²⁸Al in Elliott's model with Majorana exchange and pairing: Casimir bounds

²⁸Al is modelled as five protons and seven neutrons in the sd shell, a finite basis of six oscillator orbitals, outside ¹⁶O. In MeV,
H = −0.05 Q·Q − 0.2 M − 0.2 P,
where Q = Σ √(16π/5) r²Y₂ is Elliott's quadrupole operator within the shell (oscillator length 1), M sums the exchange of positions over all pairs, and P is isovector pairing, which has the eigenvalue 6 on one fully coherent L = S = 0 pair. Bound the ground-state energy E.

After allowing for any numerical error, bounds are rounded outwards (lower ones down, upper ones up). Gaps come from the printed numbers.

E is at least the sum of the terms' separate minima, which group theory bounds. Q·Q = 4C − 3L(L + 1) ≤ 4C, with the SU(3) Casimir C = λ² + μ² + λμ + 3λ + 3μ. The orbital symmetry is a Young diagram of 12 boxes, with at most four columns (for the four spin–isospin states), the first two holding at least 7. Its greatest C comes from giving its rows to orbitals (n_z, n_x, n_y) in an extreme order, with λ = Σ(n_z − n_x) and μ = Σ(n_x − n_y). For [4 4 3 1],
4·(2,0,0) + 4·(1,1,0) + 3·(1,0,1) + (0,2,0) = (15, 6, 3), so (λ, μ) = (9, 3) and C = 153.
Another order gives 4·(2,0,0) + 4·(1,1,0) + 3·(0,2,0) + (1,0,1) = (13, 10, 1), so (λ, μ) = (3, 9) and C = 153.
M is fixed by the diagram, as pairs in a row minus pairs in a column: 15 − 13 = 2.
The best eight of the 17 diagrams are:
diagram | quanta | (λ, μ) | C | M | −0.2 C − 0.2 M
[4 4 3 1] | (15, 6, 3) | (9, 3) | 153 | 2 | −31
[4 4 2 2] | 4·(2,0,0) + 4·(1,1,0) + 2·(1,0,1) + 2·(0,2,0) = (14, 8, 2) | (6, 6) | 144 | 0 | −28.8
[4 4 2 1 1] | 4·(2,0,0) + 4·(1,1,0) + 2·(1,0,1) + (0,2,0) + (0,1,1) = (14, 7, 3) | (7, 4) | 126 | −2 | −24.8
[4 3 3 2] | 4·(2,0,0) + 3·(1,1,0) + 3·(1,0,1) + 2·(0,2,0) = (14, 7, 3) | (7, 4) | 126 | −2 | −24.8
[4 3 3 1 1] | 4·(2,0,0) + 3·(1,1,0) + 3·(1,0,1) + (0,2,0) + (0,1,1) = (14, 6, 4) | (8, 2) | 114 | −4 | −22
[4 3 2 2 1] | 4·(2,0,0) + 3·(1,1,0) + 2·(1,0,1) + 2·(0,2,0) + (0,1,1) = (13, 8, 3) | (5, 5) | 105 | −6 | −19.8
[4 4 1 1 1 1] | 4·(2,0,0) + 4·(1,1,0) + (1,0,1) + (0,2,0) + (0,1,1) + (0,0,2) = (13, 7, 4) | (6, 3) | 90 | −6 | −16.8
[3 3 3 3] | 3·(2,0,0) + 3·(1,1,0) + 3·(1,0,1) + 3·(0,2,0) = (12, 9, 3) | (3, 6) | 90 | −6 | −16.8

The SO(5) quasi-spin Casimir gives P = (12 − v)(18 − v)/8 + [t(t + 1) − T(T + 1)]/2, when v nucleons of isospin t are unpaired. For T ≥ 1, its greatest values are 24 at (v, t, T) = (0, 0, 2), 20 at (2, 1, 1), 19 at (2, 0, 1), 18 at (2, 1, 2) and 17 at (0, 0, 4). Together, E ≥ −31 − 0.2·24 = −35.8 MeV.

The density-matrix conditions DQG (⟨O†O⟩ ≥ 0 for O quadratic in the nucleon operators) and T1, T2 (⟨O†O + OO†⟩ ≥ 0 for cubic O), averaged over isospin with ⟨T²⟩ ≥ 2, treat the terms together. The caps Q·Q ≤ 612, M ≤ 2 and P ≤ 24 can be added to them. Gaps to the best upper bound are shares of the quadrupole energy's cap, 30.6 MeV, and the relaxations' means are uncertified.
method | bound | gap | ⟨Q·Q⟩ | ⟨M⟩ | ⟨P⟩ | time
separate minima | ≥ −35.80 | 10% | – | – | – | –
DQG | ≥ −59.12 | 86% | 1060.72 | 5.00 | 25.37 | 80 ms
DQG, caps | ≥ −35.80 | 10% | 612.00 | 2.00 | 24.00 | 80 ms
DQG, T1, T2 | ≥ −37.95 | 17% | 678.72 | 4.42 | 15.63 | 0.8 s
DQG, T1, T2, caps | ≥ −35.29 | 8.5% | 612.00 | 2.00 | 21.43 | 0.7 s
Hartree–Fock | ≤ −29.03 | – | 542.66 | 1.99 | 7.50 | 0.2 s
diagonalization | ≤ −32.69 | – | 604.43 | 1.99 | 10.39 | 11 s

The DQG optimum exceeds Q·Q's cap by 448.72, M's cap by 3 and P's cap by 1.37. Adding one cap alone raises its bound to −36.81 for Q·Q, −55.53 for M and −59.02 for P. With T1 and T2, the optimum exceeds Q·Q's cap by 66.72 and M's cap by 2.42. Bounding only the mean of T² admits states of lower isospin, for which these caps needn't hold. In the best trial state, the terms fall short of their caps by 0.05·(612 − 604.43) ≈ 0.38 MeV (Q·Q), 0.2·(2 − 1.99) ≈ 0.002 MeV (M) and 0.2·(24 − 10.39) ≈ 2.72 MeV (P). In all, −35.29 ≤ E ≤ −32.69 MeV, with the lower bound from the row for DQG, T1, T2 and caps, whose own certificate isn't printed. Since no other term can pass its cap, the ground state has ⟨Q·Q⟩ ≥ (32.69 − 0.2·2 − 0.2·24)/0.05 ≥ 549.